The spin of seven strongly repelling electrons on an eight-dot piece of the triangular lattice

The dots, with one orbital each, lie on a triangular grid:

 1   2   3
   4   5   6   7
             8

The 12 nearest-neighbour bonds are 1–2–3, 4–5–6–7–8, 1–4, 2–4, 2–5, 3–5, 3–6 and 6–8. The Hamiltonian is H = −t Σ hᵢⱼ + U Σ nᵢ↑nᵢ↓, where hᵢⱼ = Σσ (c†ᵢσ cⱼσ + h.c.) hops along a bond. Here t = 1, so energies are in units of t.

This finite Hubbard model holds seven electrons, and E(S) is its lowest energy with total spin S. Which spin does the ground state have at large U, and from which U on can that be proved?

Each U that suffices for the proof is rounded up, as are bounds marked ≤. Ratios come from the printed numbers.

The one-electron levels are −3.27816, −2.01756, −0.73184, 0.45950, 1 (twice), 1.59578 and 1.97228. The fully polarized state fills the lowest seven, for an energy of −1.9723 at any U. There is one hole, and the product of the matrix elements −t is negative around the loop through dots 1, 2 and 4, so Nagaoka's sign condition fails. Let T be the hopping, P project on states with no doubly occupied dot, and Q = 1 − P. At U = ∞ only PTP is left.

S | multiplets in P | in Q | lowest of T | lowest of PTP
1/2 | 112 | 2240 | −11.5956 | −2.8723
3/2 | 112 | 1232 | −9.8638 | −2.7742
5/2 | 48 | 168 | −6.8462 | −2.6441
7/2 | 8 | 0 | −1.9723 | −1.9723

The doublet wins at U = ∞, and since that state feels no repulsion, its energy E* ≈ −2.8723 is an upper bound at every U. For another spin, let γ be the height of PTP above E*, and κ the depth of T below E*, so that Q(H − E*)Q ≥ U − κ. With B = QTP, the Schur complement shows that this spin lies above E* once U > κ + ‖B(PTP − E*)⁻¹B†‖, and more crudely once U > κ + ‖B‖²/γ. For S = 3/2 the crude value is about 6.9915 + 22.42/0.0981. Keeping all of QHQ gives the exact U at which the spin passes E*. Each value is rounded up and verified (1.9 s in all), and covers every larger U. S = 7/2 has no states in Q, and stays above E*.

S | κ | γ | ‖B‖² | U that suffices: crude | with the resolvent | with all of QHQ
3/2 | 6.9915 | 0.0981 | 22.42 | 236 | 201 | 193
5/2 | 3.9739 | 0.2282 | 14.33 | 66.8 | 64.9 | 59.7

So the ground state is a doublet for every U ≥ 193. The crude test asks for 1.22 times that, and the resolvent for 1.04 times. The doublet's own energy is lower at finite U, and an upper bound found at one U holds for all smaller U. Using it in place of E* extends the proof a step at a time.

from U | E(1/2) ≤ | first other spin to reach it | proved down to U
193 | −2.9971 | 3/2 | 84.9
84.9 | −3.1545 | 3/2 | 50
50 | −3.3479 | 3/2 | 33.3
33.3 | −3.5791 | 3/2 | 23.8
23.8 | −3.8478 | 3/2 | 17.8
17.8 | −4.1535 | 3/2 | 13.7
13.7 | −4.4985 | 3/2 | 10.7
10.7 | −4.8916 | 3/2 | 8.46

Together these prove S = 1/2 for all U ≥ 8.46, where we stop. Uncertified values of E(S) − E*, for the spins that depend on U, are:

U | S = 1/2 | S = 3/2 | S = 5/2
5 | −3.762 | −3.073 | −1.762
10 | −2.139 | −1.733 | −0.968
20 | −1.149 | −0.856 | −0.421
50 | −0.476 | −0.282 | −0.043
100 | −0.240 | −0.091 | 0.091
200 | −0.120 | 0.004 | 0.159
500 | −0.048 | 0.060 | 0.201

Other electron numbers N < 8 go the same way.

N | E* | other S | κ | γ | ‖B‖² | U with the resolvent | with all of QHQ
2 | −5.5423 (S = 0) | 1 | −0.2466 | 0.2466 | 0.00 | 0 | 0
3 | −6.7730 (S = 1/2) | 3/2 | −0.7454 | 0.7454 | 0.00 | 0 | 0
4 | −6.9436 (S = 0) | 1 | 2.3621 | 0.2833 | 15.23 | 49.4 | 43.7
4 | the same | 2 | −1.3755 | 1.3755 | 0.00 | 0 | 0
5 | −6.3185 (S = 1/2) | 3/2 | 2.5277 | 0.6919 | 15.15 | 21.7 | 15.5
5 | the same | 5/2 | −1.7504 | 1.7504 | 0.00 | 0 | 0
6 | −5.0977 (S = 0) | 1 | 5.7661 | 0.2681 | 23.57 | 88.2 | 80.8
6 | the same | 2 | 2.7485 | 0.7769 | 15.04 | 20.6 | 15.3
6 | the same | 3 | −1.5296 | 1.5296 | 0.00 | 0 | 0